An exciton in a spherical nanocrystal with an ionized acceptor

An electron (1) and a hole (2) have the mass ratio m₂/m₁ = 1.5. In excitonic units, without image forces, H = −0.3∇₁² − 0.2∇₂² + 1/r₁ − 1/r₂ − 1/r₁₂, in the continuum ball r < 1, with ψ = 0 at its wall. Enclose E, the lowest L = 0 level.

Bounds are rounded outwards (lower ones, floors and orbital energies down, and upper ones and Ritz values up). Gaps and differences come from the printed numbers.

With T₁ and T₂ the kinetic terms, 0.3T₁ + 0.1T₂ − 1/r₁₂ is hydrogen-like with 1/μ = 0.22, so it's at least −μ/2 ≥ −2.28. The rest, with 0.7T₁ and 0.9T₂, has independent particles. Their orbitals, bounded by local energies and named as in hydrogen, put floors under the first levels. The last column is an estimate from above, from the largest basis below.
level | orbitals | their energies | floor | Ritz value
1 | 1s 1s | 4.30, −1.10 | 0.92 | 2.43
2 | 2p 2p | 6.04, 1.71 | 5.47 | 7.74
3 | 1s 2s | 4.30, 3.86 | 5.88 | 8.44
4 | 2s 1s | 11.26, −1.10 | 7.88 | 11.93
5 | 3d 3d | 8.59, 4.32 | 10.63 | 14.61
Given a floor ρ under level 2, Temple's inequality is E ≥ ⟨H⟩ − variance/(ρ − ⟨H⟩) for ⟨H⟩ < ρ. Lehmann's method optimizes it, and can use any later floor that exceeds the previous level's Ritz value, as at level 2.

Let x₁, x₂ and x₁₂ be the distances in units of the radius. Trial functions are (1 − x₁)(1 − x₂) times a polynomial Q in them.
Q = 1 has, in the unit ball, ⟨−½∇₁²⟩ = 5, ⟨−½∇₂²⟩ = 5, ⟨1/x₁⟩ = 5/2, ⟨1/x₂⟩ = 5/2 and ⟨1/x₁₂⟩ = 25/14. In H these count 0.6, 0.4, 1, −1 and −1 times. So ⟨H⟩ ≈ 3.000 + 2.000 + 2.500 − 2.500 − 1.786, and E ≤ 3.22. With variance 12.85, Temple subtracts 12.85/2.256: E ≥ −2.49, which is weaker than level 1's floor.
Q = 2 + x₁ − x₂ − x₁₂ has ⟨−½∇₁²⟩ = 26235/5086, ⟨−½∇₂²⟩ = 30261/5086, ⟨1/x₁⟩ = 5990/2543, ⟨1/x₂⟩ = 7826/2543 and ⟨1/x₁₂⟩ = 5476/2543. So ⟨H⟩ ≈ 3.095 + 2.380 + 2.355 − 3.077 − 2.153, and E ≤ 2.60. With variance 5.589, Temple subtracts 5.589/2.87: E ≥ 0.65, which is weaker than level 1's floor.
Q = 14 + 22x₁ − 19x₂ − 10x₁₂ − 9x₁² − 8x₁x₂ + 10x₂² − 4x₁x₁₂ + 3x₂x₁₂ + 4x₁₂² has ⟨−½∇₁²⟩ ≈ 5.13087, ⟨−½∇₂²⟩ ≈ 6.62219, ⟨1/x₁⟩ ≈ 2.26231, ⟨1/x₂⟩ ≈ 3.41255 and ⟨1/x₁₂⟩ ≈ 2.14110. So ⟨H⟩ ≈ 3.079 + 2.649 + 2.262 − 3.413 − 2.141, and E ≤ 2.44. With variance 0.7404, Temple subtracts 0.7404/3.034: E ≥ 2.19.

All Q up to a given degree, with gaps relative to ⟨1/r₁₂⟩ ≈ 2.15:
degree | functions | level whose floor is used | Lehmann lower | Ritz upper | relative gap | seconds, given the integrals
0 | 1 | 2 | −2.5 | 3.22 | 2.7 | 0.008
1 | 4 | 2 | 0.9 | 2.59 | 0.79 | 0.006
2 | 10 | 2 | 2.24 | 2.436 | 0.091 | 0.007
3 | 20 | 2 | 2.406 | 2.42458 | 0.0086 | 0.007
4 | 35 | 2 | 2.4222 | 2.423839 | 7.6e-4 | 0.008
5 | 56 | 2 | 2.42356 | 2.4237971 | 1.1e-4 | 0.01
7 | 120 | 2 | 2.423775 | 2.4237925 | 8.1e-6 | 0.02
9 | 220 | 2 | 2.4237897 | 2.4237923 | 1.2e-6 | 0.04
The first of these printed bounds to beat the floor 0.92 is at degree 2.

At degree 5, keeping only some powers of x₁₂, with the best Ritz value standing for E:
powers | functions | Lehmann | Ritz | E − Lehmann | Ritz − E
0 only | 21 | 2.02 | 2.53 | 0.40 | 0.11
0, 2, 4 | 34 | 2.07 | 2.443 | 0.35 | 0.019
0, 1 | 36 | 2.344 | 2.4305 | 0.080 | 0.0067

The best function's kinetic energies are 3.078 and 2.670, and the central charge contributes 2.261 and −3.433 (uncertified). As the radius varies:
radius | lower | upper
0.6 | 10.0412 | 10.0413
0.8 | 4.7706 | 4.7707
1 | 2.4237 | 2.4238
1.2 | 1.1962 | 1.1963